Forces and potentials from energy bounds for ¹A₁ and ³A₁ in BH₃⁶⁺ (regular tetrahedron, R = 0.8 bohr)

Two electrons move in the continuum around fixed nuclei: B, H(1), H(2) and H(3) form a regular tetrahedron of edge R, where R = 0.8. In atomic units Ĥ = h₁ + h₂ + 1/r₁₂, with h = −∇²/2 − 5/r_B − 1/r_H(1) − 1/r_H(2) − 1/r_H(3). Energies omit the nuclear repulsion, 3·1/0.8 + 3·5/0.8 = 22.5. The point group is C3v, with B at (0, 0, 0.24), H(1) at (0.46, 0, −0.41), H(2) at (−0.23, 0.40, −0.41) and H(3) at (−0.23, −0.40, −0.41). In each of the sectors ¹A₁ (totally symmetric) and ³A₁, the levels are E₀ ≤ E₁ ≤ …, with each multiplet counted once. What does an enclosure of E₀ prove about the exact state?

Bounds are rounded outwards (lower ones and ρ down, upper ones up), and the factor 2λ + 2c − s is rounded up. Relative widths come from the printed numbers.

Certified lower bounds on the levels of h include −16.301 (1a₁), −7.737 (2a₁), −5.362 (3a₁) and −3.679 (4a₁). Their sums bound the levels of Ĥ, as the repulsion is positive. Bazley's projection, 1/r₁₂ ≥ (Q r₁₂ Q)⁻¹ with Q spanned by the pairs of 21 orbitals, restores part of it:

sector | some low configurations without repulsion | Bazley's E₀ ≥ | Bazley's E₁ ≥
¹A₁ | (1a₁)² −32.602, 1a₁ 2a₁ −24.038, 1a₁ 3a₁ −21.663 | −29.926 | −22.594
³A₁ | 1a₁ 2a₁ −24.038, 1a₁ 3a₁ −21.663, 1a₁ 4a₁ −19.980 | −22.829 | −20.611

A normalized ψ of K correlated Gaussians has λ = ⟨Ĥ⟩ and r = (Ĥ − λ)ψ. Even with half its kinetic energy, h is certified to stay above −30. So with T the electrons' kinetic energy and any s > 0, Ĥ + c ≥ (T + s)/2 for c = 60 + s/2. Given ρ ≤ E₁ and μ ≥ ⟨r|(Ĥ + c)⁻¹|r⟩, the weighted Temple inequality bounds λ − E₀ by ε = μ(ρ + c)/(ρ − λ). Where Bazley's bound on E₀ is closer, ε is the distance to that. The part χ of ψ orthogonal to the exact state lies above ρ and has ⟨χ|Ĥ − E₀|χ⟩ ≤ ε, so ‖χ‖² ≤ b = ε/(ρ − λ) and ⟨χ|T|χ⟩ ≤ τ = 2ε + (2λ + 2c − s)b. By hydrogen's inequality ⟨χ|1/r|χ⟩ ≤ ‖χ‖‖∇χ‖, its 1/r₁₂ is at most √(bτ), and its Σ1/r over both electrons twice that. For an operator A ≥ 0, √⟨A⟩ obeys the triangle inequality, so the exact mean lies between the two values (√⟨ψ|A|ψ⟩ ± √⟨χ|A|χ⟩)², once the larger is divided by 1 − b. Each step is rounded outwards, with μ covering the rounding of λ, and each ± has one more unit in its last digit for the rounding of the root before it.

¹A₁ has ρ = −22.594, s = 20 and c = 70. Some smaller bases give:

K | λ | μ | ε | b | τ | √(T in ψ) ± √τ | exact T
16 | −29.6484 | 0.00786 | 0.0529 | 0.00750 | 0.562 | 4.673 ± 0.751 | [15, 30]
32 | −29.65134 | 0.000704 | 0.00473 | 0.000671 | 0.0502 | 4.673 ± 0.226 | [19.7, 24.1]
64 | −29.651592 | 5.40×10⁻⁵ | 0.000363 | 5.15×10⁻⁵ | 0.00386 | 4.6735 ± 0.0623 | [21.2, 22.5]

At K = 128 (56 s), λ = −29.6516086 and μ = 7.28×10⁻⁶. Rounding up, ε = 0.0000489, b = 0.0000489/7.0576086 = 6.93×10⁻⁶, τ = 2·0.0000489 + 60.70·6.93×10⁻⁶ = 0.000519 and √(bτ) = 6.00×10⁻⁵.

A | mean in ψ | its root ± √(bound in χ) | exact mean | relative width
T | 21.84130 | 4.6735 ± 0.0229 | [21.62, 22.06] | 2.0%
1/r₁₂ | 2.791910 | 1.67090 ± 0.00776 | [2.766, 2.818] | 1.9%
Σ1/r_B | 9.30055 | 3.0497 ± 0.0111 | [9.23, 9.37] | 1.5%
Σ1/r_H(1) | 2.59403 | 1.6106 ± 0.0111 | [2.558, 2.630] | 2.8%

³A₁ has ρ = −20.611, s = 20 and c = 70. Some smaller bases give:

K | λ | μ | ε | b | τ | √(T in ψ) ± √τ | exact T
16 | −22.796 | 0.0223 | 0.033 | 0.0152 | 1.20 | 4.14 ± 1.11 | [9, 28]
32 | −22.8059 | 0.00261 | 0.0231 | 0.0106 | 0.835 | 4.142 ± 0.915 | [10, 26]
64 | −22.80694 | 0.000189 | 0.00426 | 0.00194 | 0.153 | 4.142 ± 0.393 | [14.0, 20.7]

At K = 128 (54 s), λ = −22.807014 and μ = 2.35×10⁻⁵. Rounding up, ε = 0.000529, b = 0.000529/2.196014 = 0.000241, τ = 2·0.000529 + 74.39·0.000241 = 0.0190 and √(bτ) = 0.00214.

A | mean in ψ | its root ± √(bound in χ) | exact mean | relative width
T | 17.1562 | 4.142 ± 0.139 | [16.0, 18.4] | 14%
1/r₁₂ | 1.19358 | 1.0925 ± 0.0464 | [1.09, 1.30] | 18%
Σ1/r_B | 6.46054 | 2.5418 ± 0.0656 | [6.13, 6.81] | 11%
Σ1/r_H(1) | 2.95137 | 1.7180 ± 0.0656 | [2.73, 3.19] | 16%

The total energy E is E₀ ∈ [λ − ε, λ] plus the centres' own 22.5. The virial theorem gives the force on a uniform stretch, −R dE/dR = E + ⟨T⟩:

state | E | E + ⟨T⟩ | dE/dR | the frame tends to
¹A₁ | [−7.1517, −7.1516] | [14.4683, 14.9084] | [−18.64, −18.08] | expand
³A₁ | [−0.3076, −0.3070] | [15.6924, 18.0930] | [−22.7, −19.6] | expand

The exact means are ordered as follows.
T: ³A₁ < ¹A₁
1/r₁₂: ³A₁ < ¹A₁
Σ1/r_B: ³A₁ < ¹A₁
Σ1/r_H(1): ¹A₁ < ³A₁